One qubit and three modes with longitudinal and transverse coupling

With Pauli matrices X, Y, Z and untruncated oscillators a, b and c, in units of a's quantum,
H = a†a + 2b†b + c†c + 0.8Z(a + a†) + X(b + b†) + 0.4X(c + c†).
Bound the ground energy E from below, by sums of squares and by constraints on the ground state's moments.

Bounds are rounded outwards (lower ones down, upper ones up). Gaps and percentages come from the printed numbers, unless stated otherwise.

H is real and commutes with X(−1)^(a†a) and Z(−1)^(b†b + c†c). A Ritz state with up to 10 quanta gives E ≤ −1.003112, which is S ≈ 1.00 below the uncoupled level at 0. Dropping the squares A†A with A = 0.8Z + a, 2A†A with A = 0.5X + b and A†A with A = 0.4X + c leaves −1.3, so E ≥ −1.3000, a gap of 0.30 S.

Any other squares A†A may be dropped too, if what remains acts on the qubit alone. Letting A combine a, a†, b, b†, c, c† and qubit operators of the same symmetry gives no real gain. Further terms in A, the best pair first, with the runners-up in brackets:
iYa and iYa†: −1.0405, 87% closed (in their place, the pair with iYb would reach about −1.1023 and that with iYc −1.2137).

Pruned and rounded, such a certificate is H = R + Σ Qᵢⱼvᵢ†vⱼ, with Q positive semidefinite and given by its lower triangle:
v = (X, b, b†, c, c†, iYa, iYa†),
Q = [0.913; 0.829, 1.936; 0.171, 0, 0.064; 0.316, −0.033, 0.011, 0.981; 0.084, −0.011, 0.033, 0, 0.019; −0.651, −0.002, −0.244, 0.001, −0.129, 0.95; −0.149, −0.244, −0.002, −0.129, 0.001, 0, 0.05].
Expanding reproduces H's terms with oscillators, for example:
Za: 0.651 + 0.149 = 0.8
Xb: 0.829 + 0.171 = 1
Xc: 0.316 + 0.084 = 0.4
a†a: 0.95 + 0.05 = 1
b†b: 1.936 + 0.064 = 2
c†c: 0.981 + 0.019 = 1
bc: −0.011 + 0.011 = 0
c†b: −0.033 + 0.033 = 0
iYab: 0.244 − 0.244 = 0
iYb†a: −0.002 + 0.002 = 0
What remains is R = −1.046, so E ≥ −1.046. This short version closes 86% of the first gap.

Allowing every A that is linear in the oscillators is the same as minimizing ⟨H⟩ over moments of degree 2 with all ⟨A†A⟩ ≥ 0, and gives −1.0405. An eigenstate also has ⟨[H, O]⟩ = 0, which that optimum violates. For example, with shares from unrounded bounds:
[H, Xb] = −1 − 2Xb + 1.6i(Yab + Ya†b) has the mean 0.12. Imposed alone, it closes 8.6% of what is left.
[H, Za] = −0.8 − Za − 2i(Yab + Yb†a) − 0.8i(Yac + Yc†a) has the mean 0.10. Imposed alone, it closes 8.2% of what is left.
[H, Xc] = −0.4 − Xc + 1.6i(Yac + Ya†c) has the mean 0.063. Imposed alone, it closes 3.0% of what is left.
A ground state has ⟨O†[H, O]⟩ ≥ 0 as well, since O cannot lower its energy. The cases that limit the fourth moments are
O = a²: ⟨1.6Za†²a + 2a†²a²⟩ ≤ 0.
O = ab: ⟨Xa†b†a + 0.8Za†b†b + 3a†b†ab⟩ ≤ 0.
O = ac: ⟨0.4Xa†c†a + 0.8Za†c†c + 2a†c†ac⟩ ≤ 0.
O = b²: ⟨2Xb†²b + 4b†²b²⟩ ≤ 0.
O = bc: ⟨0.4Xb†c†b + Xb†c†c + 3b†c†bc⟩ ≤ 0.
O = c²: ⟨0.8Xc†²c + 2c†²c²⟩ ≤ 0.

In the table O runs over the products whose commutator fits the degree, and ⟨Oᵢ†[H, Oⱼ]⟩ is a positive matrix.
constraints | moments | lower bound | gap/S | time
degree 2: squares | 15 | −1.0405 | 0.037 | 9 ms
and [H, O] | 15 | −1.0287 | 0.026 | 10 ms
and O†[H, O] | 15 | −1.0287 | 0.026 | 20 ms
degree 4: squares alone | 109 | −1.0405 | 0.037 | 50 ms
and O†[H, O] for O = a², ab, ac, b², bc, c² | 109 | −1.0055 | 0.0024 | 40 ms
and [H, O] | 109 | −1.00409 | 9.8e-4 | 60 ms
and O†[H, O] | 109 | −1.003174 | 6.2e-5 | 0.1 s
Squares of degree 4 alone gain nothing, as their quartic terms cannot cancel. The solver's residuals are bounded with the ground state's ‖aᵏψ‖ ≤ 0.8ᵏ, ‖bᵏψ‖ ≤ 0.5ᵏ and ‖cᵏψ‖ ≤ 0.4ᵏ, which follow from taking those powers for O. Maximizing ⟨H⟩ under the last row's constraints gives E ≤ −1.00288 with no trial state.

With ⟨H⟩ held below the Ritz bound, the sixth row encloses these moments of the equal mixture of ground states:
moment | first row's optimum (uncertified) | proved
⟨Za⟩ | −0.556 | [−0.54, −0.52]
⟨Xb⟩ | −0.364 | [−0.340, −0.332]
⟨Xc⟩ | −0.258 | [−0.24, −0.22]
⟨a²⟩ | 0.445 | [0.41, 0.44]
⟨a†a⟩ | 0.396 | [0.35, 0.39]
⟨b†b⟩ | 0.151 | [0.127, 0.135]
⟨c†c⟩ | 0.086 | [0.063, 0.073]